Bounds on the charge dispersion of a superconducting island with Josephson energy −12 cos 3φ − 6 cos 4φ

A superconducting island has H = 4(n − g)² + V in units of its charging energy e²/2C, with V = −12 cos 3φ − 6 cos 4φ. The phase φ has period 2π, and n = −i d/dφ counts Cooper pairs, with no cut-off. The offset charge is g. V has a local minimum of −18.0 at φ = 0; local minima of −11.6 at φ ≈ ±1.87; a local maximum of 6.00 at φ = π; local maxima of 16.3 at φ ≈ ±0.926. Bound the charge dispersion, Δ, which is the ground energy at g = ½ minus that at g = 0.

Bounds, including derived ones, are rounded outwards (lower ones down, upper ones up). The relative width of Δ's interval comes from the printed numbers.

Gauging g away makes ψ periodic at g = 0 and antiperiodic at g = ½. Let E₀ be the lowest periodic level, and E₊ and E₋ the lowest even and odd antiperiodic ones, so that Δ = min(E₊, E₋) − E₀. In z = cos φ, V = −48z⁴ − 48z³ + 48z² + 36z − 6. Each of these states has the sign of a known function G, so μₜ = ∫zᵗ Gψ dφ are moments of a positive measure (Handy and Bessis). Write (H − E)Gh = GR, with primes for d/dz. Then ∫GRψ = 0 for h = zᵗ is their recursion, and their Hankel minors are nonnegative.
For E₀, with G = 1 and μ₀ = 1:
  R = (4z² − 4)h″ + 4zh′ + (−48z⁴ − 48z³ + 48z² + 36z − 6 − E)h
  −48μₜ₊₄ − 48μₜ₊₃ + 48μₜ₊₂ + 36μₜ₊₁ + [2(2t² − 3) − E]μₜ − 4t(t − 1)μₜ₋₂ = 0
  μ₄ = (−6 − E + 36μ₁ + 48μ₂ − 48μ₃)/48
  μ₅ = (6 + E − 38μ₁ − Eμ₁ − 12μ₂ + 96μ₃)/48
  μ₆ = (−20 − 2E + 74μ₁ + Eμ₁ + 70μ₂ − Eμ₂ − 108μ₃)/48
  μ₂μ₄ − μ₃² = (−6μ₂ − Eμ₂ + 36μ₁μ₂ + 48μ₂² − 48μ₂μ₃ − 48μ₃²)/48 ≥ 0
For E₊, with G = cos(φ/2) and μ₀ = 1:
  R = (4z² − 4)h″ + (8z − 4)h′ + (−48z⁴ − 48z³ + 48z² + 36z − 5 − E)h
  −48μₜ₊₄ − 48μₜ₊₃ + 48μₜ₊₂ + 36μₜ₊₁ + [(4t² + 4t − 5) − E]μₜ − 4tμₜ₋₁ − 4t(t − 1)μₜ₋₂ = 0
  μ₄ = (−5 − E + 36μ₁ + 48μ₂ − 48μ₃)/48
  μ₅ = (1 + E − 33μ₁ − Eμ₁ − 12μ₂ + 96μ₃)/48
  μ₆ = (−14 − 2E + 61μ₁ + Eμ₁ + 79μ₂ − Eμ₂ − 108μ₃)/48
  μ₂μ₄ − μ₃² = (−5μ₂ − Eμ₂ + 36μ₁μ₂ + 48μ₂² − 48μ₂μ₃ − 48μ₃²)/48 ≥ 0
For E₋, with G = sin(φ/2) and μ₀ = 1:
  R = (4z² − 4)h″ + (8z + 4)h′ + (−48z⁴ − 48z³ + 48z² + 36z − 5 − E)h
  −48μₜ₊₄ − 48μₜ₊₃ + 48μₜ₊₂ + 36μₜ₊₁ + [(4t² + 4t − 5) − E]μₜ + 4tμₜ₋₁ − 4t(t − 1)μₜ₋₂ = 0
  μ₄ = (−5 − E + 36μ₁ + 48μ₂ − 48μ₃)/48
  μ₅ = (9 + E − 33μ₁ − Eμ₁ − 12μ₂ + 96μ₃)/48
  μ₆ = (−22 − 2E + 77μ₁ + Eμ₁ + 79μ₂ − Eμ₂ − 108μ₃)/48
  μ₂μ₄ − μ₃² = (−5μ₂ − Eμ₂ + 36μ₁μ₂ + 48μ₂² − 48μ₂μ₃ − 48μ₃²)/48 ≥ 0

An h with R > 0 contradicts this, and so excludes E. For G = 1 and E = −2.8,
  h = z⁸ + 2z⁷ − 2.2z⁵ + 2z⁴ + 5z³ − 1.6z² − 1.9z + 3.3
  h′ = 8z⁷ + 14z⁶ − 11z⁴ + 8z³ + 15z² − 3.2z − 1.9
  h″ = 56z⁶ + 84z⁵ − 44z³ + 24z² + 30z − 3.2
  R = −48z¹² − 144z¹¹ − 48z¹⁰ + 237.6z⁹ + 334.4z⁸ − 56z⁷ − 370.4z⁶ − 68.96z⁵ + 157.6z⁴ + 32.8z³ − 26.48z² − 2.72z + 2.24
R is positive for −1 < z < 1. As h > 0 too, the local energy E + R/h exceeds E, and E₀ > −2.8 (Barta).
For G = 1 and E = −2.2,
  h = −z⁸ − 3z⁷ − z⁶ + 3.3z⁵ − 2z⁴ − 7.2z³ + 2z² + 2.8z − 4.6
  h′ = −8z⁷ − 21z⁶ − 6z⁵ + 16.5z⁴ − 8z³ − 21.6z² + 4z + 2.8
  h″ = −56z⁶ − 126z⁵ − 30z⁴ + 66z³ − 24z² − 43.2z + 4
  R = 48z¹² + 192z¹¹ + 144z¹⁰ − 290.4z⁹ − 470.6z⁸ − 12.6z⁷ + 356.2z⁶ + 173.46z⁵ − 77.2z⁴ − 68.64z³ + 0.4z² + 7.76z + 1.48
R is positive for −1 < z < 1, with minimum 0.23 at z ≈ −0.288. Here h < 0, so the local energy E + R/h is below E, and E₀ < −2.2.
For G = cos(φ/2) and E = −2.44,
  h = z⁸ + z⁷ − z⁵ + 0.7z⁴ + 3.6z³ + 0.1z² − 2.25z + 2.76
  h′ = 8z⁷ + 7z⁶ − 5z⁴ + 2.8z³ + 10.8z² + 0.2z − 2.25
  h″ = 56z⁶ + 42z⁵ − 20z³ + 8.4z² + 21.6z + 0.2
  R = −48z¹² − 96z¹¹ + 132z⁹ + 335.84z⁸ − 64.96z⁷ − 432z⁶ + 15.76z⁵ + 184.128z⁴ − 4.496z³ − 23.176z² − 0.08z + 1.1344
R is positive for −1 < z < 1, with minimum 0.080 at z ≈ 0.832. Also h > 0, so E₊ > −2.44.
For G = cos(φ/2) and E = −2,
  h = −z⁸ − 2z⁷ + 1.7z⁵ − 1.3z⁴ − 4.6z³ + 0.1z² + 2.2z − 3.25
  h′ = −8z⁷ − 14z⁶ + 8.5z⁴ − 5.2z³ − 13.8z² + 0.2z + 2.2
  h″ = −56z⁶ − 84z⁵ + 34z³ − 15.6z² − 27.6z + 0.2
  R = 48z¹² + 144z¹¹ + 48z¹⁰ − 213.6z⁹ − 376.2z⁸ − 45.2z⁷ + 494.8z⁶ + 156.9z⁵ − 244.5z⁴ − 57z³ + 42.9z² + 3.6z + 0.15
R is positive for −1 < z < 1, with minimum 0.078 at z ≈ −0.0396. Here h < 0, so the local energy E + R/h is below E, and E₊ < −2.
Together these prove only E₊ − E₀ < 0.8. The table has the best bounds found as more moments are used, each with an exactly checked h. Diagonalization guides the search for E.

moments up to | E₀ | E₊ | E₋ | Δ | seconds
z⁴ | [−18.05, 16.37] | [−17.03, 17.32] | [−17.07, 17.35] | ≤ 35.4 | 0.08
z⁶ | [−15.11, 8.42] | [−8.81, 14.41] | [−10.15, 3.75] | ≤ 18.9 | 0.08
z⁸ | [−5.79, 0.04] | [−5.18, 0.96] | [−1.61, 1.78] | ≤ 6.75 | 0.09
z¹⁰ | [−4.06, −0.68] | [−3.09, −1.02] | [−1.22, −0.48] | ≤ 3.04 | 0.1
z¹² | [−2.72, −2.32] | [−2.39, −2.08] | [−0.800, −0.70] | ≤ 0.64 | 0.1
z¹⁶ | [−2.5234, −2.5170] | [−2.2415, −2.2376] | [−0.76002, −0.75927] | [0.2755, 0.2858] | 0.2
z²⁰ | [−2.520179, −2.520134] | [−2.239635, −2.239611] | [−0.7596595, −0.7596574] | [0.280499, 0.280568] | 0.3

The last interval for Δ has a width of 2.5×10⁻⁴ times its midpoint. At g = ½ the ground state is even about φ = 0 in this gauge, and the first excitation energy lies in [1.4799515, 1.4799776].

The same method gives Δ as the capacitance is scaled, with V and the unit of energy kept.

factor | Δ
0.5 | [1.5287, 1.5300]
1 | [0.280499, 0.280568]
2 | [0.0023419, 0.0023452]
3 | [0.000032607, 0.000032631]